The transverse-field Ising model on a 15-site fragment of the simple cubic lattice, at Γ = 4

With Pauli matrices on 15 sites, H = C − Γ Σ Xᵢ and C = Σ J ZᵢZⱼ over 22 bonds:
J = 2 on 1–2, 2–3, 2–8, 4–5, 5–6, 5–8, 7–8, 8–9, 8–11, 8–14, 10–11, 11–12, 13–14, 14–15
J = −1 on 1–7, 3–9, 4–7, 6–9, 7–10, 7–13, 9–12, 9–15
Bound the lowest energy E₀.

Bounds are rounded outwards (lower ones down, upper ones up), and the values g(b) are rounded down before they are summed. Errors come from the printed bounds.

C is least, −28, in 2 configurations, such as {2,5,11,14} down, which frustrates 7–8, 8–9. So −28 − 15×4 = −88 ≤ E₀ ≤ −60, the energy with every X = 1. Give each site half of its bonds' energy, of size at most ½Σ|J|. Xᵢ anticommutes with that, so E₀ ≥ −8×√(4² + 1.5²) − 6×√(4² + 3²) − √(4² + 6²) ≥ −71.388.

No off-diagonal element is positive, so E₀ ≥ min Hψ/ψ over configurations, for any ψ > 0 (Barta). Take ψ = r^(C/2) with r = 0.8955. If flipping site i raises C by 2bᵢ, then Hψ/ψ = Σ g(bᵢ) with g(b) = −b/2 − 4×0.8955ᵇ, which is at least −7.064 at b = 12, −5.655 at 8, −5.063 at 6, −4.573 at 4, −4.373 at 3, −4.208 at 2, −4.082 at 1, −4 at 0, −3.967 at −1, −3.989 at −2, −4.071 at −3, −4.221 at −4, −4.757 at −6, −5.673 at −8, −9.041 at −12. The worst configuration at 9 of the 27 values of C:
C | configurations | down spins of the worst | Hψ/ψ
−28 | 2 | {2,5,11,14} | 4g(6) + g(4) + 8g(3) + 2g(2) ≥ −68.225
−24 | 4 | {2,5,7,11,14} | g(8) + 4g(6) + 4g(3) + g(2) + 4g(1) + g(−2) ≥ −67.924
−22 | 32 | {1,3,4,6,7,8,10,12,13} | g(8) + 3g(6) + 4g(3) + 2g(2) + 3g(1) + g(0) + g(−1) ≥ −66.965
−8 | 2028 | {2,5,7,9,11} | g(8) + 3g(6) + 6g(1) + 2g(−2) + 2g(−3) + g(−6) ≥ −66.213
0 | 3112 | {1,3,4,6,7,10,12} | g(4) + 3g(3) + 3g(2) + 3g(1) + g(−1) + g(−3) + g(−4) + g(−6) + g(−8) ≥ −65.251
4 | 2730 | {2,5,7,8,9,11,14} | 4g(2) + 8g(1) + 2g(−6) + g(−12) ≥ −68.043
10 | 1696 | {1,3,4,6,10} | 2g(2) + 5g(1) + 3g(−1) + 2g(−2) + g(−4) + g(−6) + g(−12) ≥ −66.724
20 | 80 | {} | 2g(2) + 8g(−1) + 4g(−6) + g(−12) ≥ −68.221
28 | 2 | {7,9} | 2g(−2) + 8g(−3) + g(−4) + 4g(−6) ≥ −63.795
The other 18 values of C give at least −67.95, so Barta's bound is E₀ ≥ −68.225.

The eigenvector certifies −63.90064 ≤ E₀ ≤ −63.90063. It has mean X ≈ 0.94, and weight ≈ 0.0021 on the 2 minima of C. Optimized Barta and Rayleigh bounds, with sizes counted after symmetry, and errors from that upper end relative to the 3.90063 that it gains below −60:
  log ψ ∝ C (1 parameter): −68.219 (111%) and −63.839 (1.6%)
  a weight per bond (4 parameters, 0.1 s): −67.421 (90%) and −63.844 (1.5%)
  + ZᵢZⱼ at distance 2 (10 parameters, 0.2 s): −64.721 (21%) and −63.8952 (0.14%)
  + all ZᵢZⱼ (13 parameters, 0.2 s): −64.454 (14%) and −63.8983 (0.060%)
  + any function of each bᵢ (22 parameters, 0.6 s): −64.025 (3.2%) and −63.9004 (<0.01%)
Minimizing ⟨H⟩ subject only to ⟨O†O⟩ ≥ 0 needs no enumeration. It gives −64.134 (6.0%; 43 moments) with O spanned by 1 and single Paulis, −64.134 (6.0%; 77 moments) with bond ZZ too and −63.9094 (0.22%; 389 moments, 2 s) with all bond strings.

The two simple lower bounds at other fields, each retuned, with wC shared out among the sites and the rest bounded by C's minimum:
Γ | w | anticommutation ≥ | r | Barta ≥ | E₀ ≤
0.25 | 0.15 | −30.52 | 0.68 | −29.02 | −28.14
1 | 0.5 | −37.98 | 0.7775 | −34.22 | −30.33
3 | 1 | −59.00 | 0.8713 | −55.41 | −50.14
10 | 1 | −155.20 | 0.9524 | −153.70 | −151.59